Two coupled potential curves

(a) A particle on the line with two internal states has H = −d²/dx² + [[V₁, C], [C, V₂]] (ħ²/2m = 1), with V₁ = 4x² + 4x, V₂ = 4x² − 4x and C = x/2. Enclose its lowest energy E₀.
(b) As in (a), with V₂ = 4x² − 4x + 1.
(c) As in (a), with V₂ = 4x² − 4x + 4.

Bounds are rounded outwards (lower ones down, upper ones up). Gaps and percentages come from the rounded numbers as printed.

(a) Each channel obeys −d²/dx² ≥ W′ − W² with a W of its own. So with Uᵢ = Vᵢ + Wᵢ′ − Wᵢ², H ≥ E if U₁ > E and (U₁ − E)(U₂ − E) ≥ C² everywhere.

Take W₁ = W₂ = x, and E = −1/2. Then
  U₁ − E = 3x² + 4x + 3/2 = 3(x + 2/3)² + 1/6
  U₂ − E = 3x² − 4x + 3/2
  (U₁ − E)(U₂ − E) − C² = 9x⁴ − 29x²/4 + 9/4 = 9(x² − 1/2)² + 7x²/4
so E₀ ≥ −1/2 = −0.5.

Take W₁ = 11x/6 + 1 and W₂ = 11x/6 − 1, and E = 2/3. Then
  U₁ − E = 23x²/36 + x/3 + 1/6 = (1/6)(x + 1)² + 17x²/36
  U₂ − E = 23x²/36 − x/3 + 1/6
  (U₁ − E)(U₂ − E) − C² = 529x⁴/1296 − 4x²/27 + 1/36 = (16/81)(x² − 3/8)² + 91x⁴/432
so E₀ ≥ 2/3 > 0.6666.

Upper bound. Put exp(−a(x − bᵢ)²/2) in channel i, with overlap exp(−a(b₁ − b₂)²/4). For a = 2, b₁ = −1/2 and b₂ = −1/2, the channels' energies are 1 + 1 − 1 = 1 and 1 + 1 + 3 = 5, and their coupling is −1/4. So E₀ ≤ 3 − √(2² + 1/16) = 3 − √65/4 < 0.9845.

So 0.6666 ≤ E₀ ≤ 0.9845, a gap of 16% of the height above the lower adiabatic curve's minimum (2.00). Numerically (uncertified) E₀ ≈ 0.98437. On the same scale the lower bounds −0.5000 and 0.6666 miss it by 74% and 16%, and the upper by 0.0065%.

(b) Take W₁ = W₂ = x, and E = −1/2. Then
  U₁ − E = 3x² + 4x + 3/2 = 3(x + 2/3)² + 1/6
  U₂ − E = 3x² − 4x + 5/2
  (U₁ − E)(U₂ − E) − C² = 9x⁴ − 17x²/4 + 4x + 15/4 = (x + 2/3)²[9(x − 2/3)² + 489/140] + (9/35)(x − 23/18)²
so E₀ ≥ −1/2 = −0.5.

Take W₁ = 59x/30 + 29/30 and W₂ = 3x/2 − 7/10, and E = 7/8. Then
  U₁ − E = 119x²/900 + 89x/450 + 283/1800 = (119/900)(x + 89/119)² + 1189/14280
  U₂ − E = 7x²/4 − 19x/10 + 227/200
  (U₁ − E)(U₂ − E) − C² = 833x⁴/3600 + 427x³/4500 − 6017x²/30000 − 3341x/45000 + 64241/360000 = (833/3600)(x² + 122x/595 − 1/2)² + (67/45000)(x − 9)² + 7499x²/382500
so E₀ ≥ 7/8 = 0.875.

For a = 2, b₁ = −1/2 and b₂ = −1/2, the channels' energies are 1 + 1 − 1 = 1 and 1 + 1 + 4 = 6, and their coupling is −1/4. So E₀ ≤ 7/2 − √((5/2)² + 1/16) = 7/2 − √101/4 < 0.9876.

So 0.8750 ≤ E₀ ≤ 0.9876, a gap of 5.6% of the height above the lower adiabatic curve's minimum (2.00). Numerically (uncertified) E₀ ≈ 0.98645. On the same scale the lower bounds −0.5000 and 0.8750 miss it by 74% and 5.6%, and the upper by 0.058%.

(c) Take W₁ = W₂ = 3x/2 + 1/2, and E = 1/4. Then
  U₁ − E = 7x²/4 + 5x/2 + 1 = (7/4)(x + 5/7)² + 3/28
  U₂ − E = 7x²/4 − 11x/2 + 5
  (U₁ − E)(U₂ − E) − C² = 49x⁴/16 − 21x³/4 − 7x²/2 + 7x + 5 = (49/16)(x² − 6x/7 − 6/5)² + (8/5)(x + 7/32)² + 1643/3200
so E₀ ≥ 1/4 = 0.25.

For a = 2, b₁ = −1/2 and b₂ = −1, the channels' energies are 1 + 1 − 1 = 1 and 1 + 1 + 12 = 14, and their coupling is −3e^(−1/8)/8. So E₀ ≤ 15/2 − √((13/2)² + 9e^(−1/4)/64) < 0.9916.

So 0.2500 ≤ E₀ ≤ 0.9916, a gap of 37% of the height above the lower adiabatic curve's minimum (2.00). Numerically (uncertified) E₀ ≈ 0.99011. On the same scale the lower bound misses it by 37%, and the upper by 0.075%.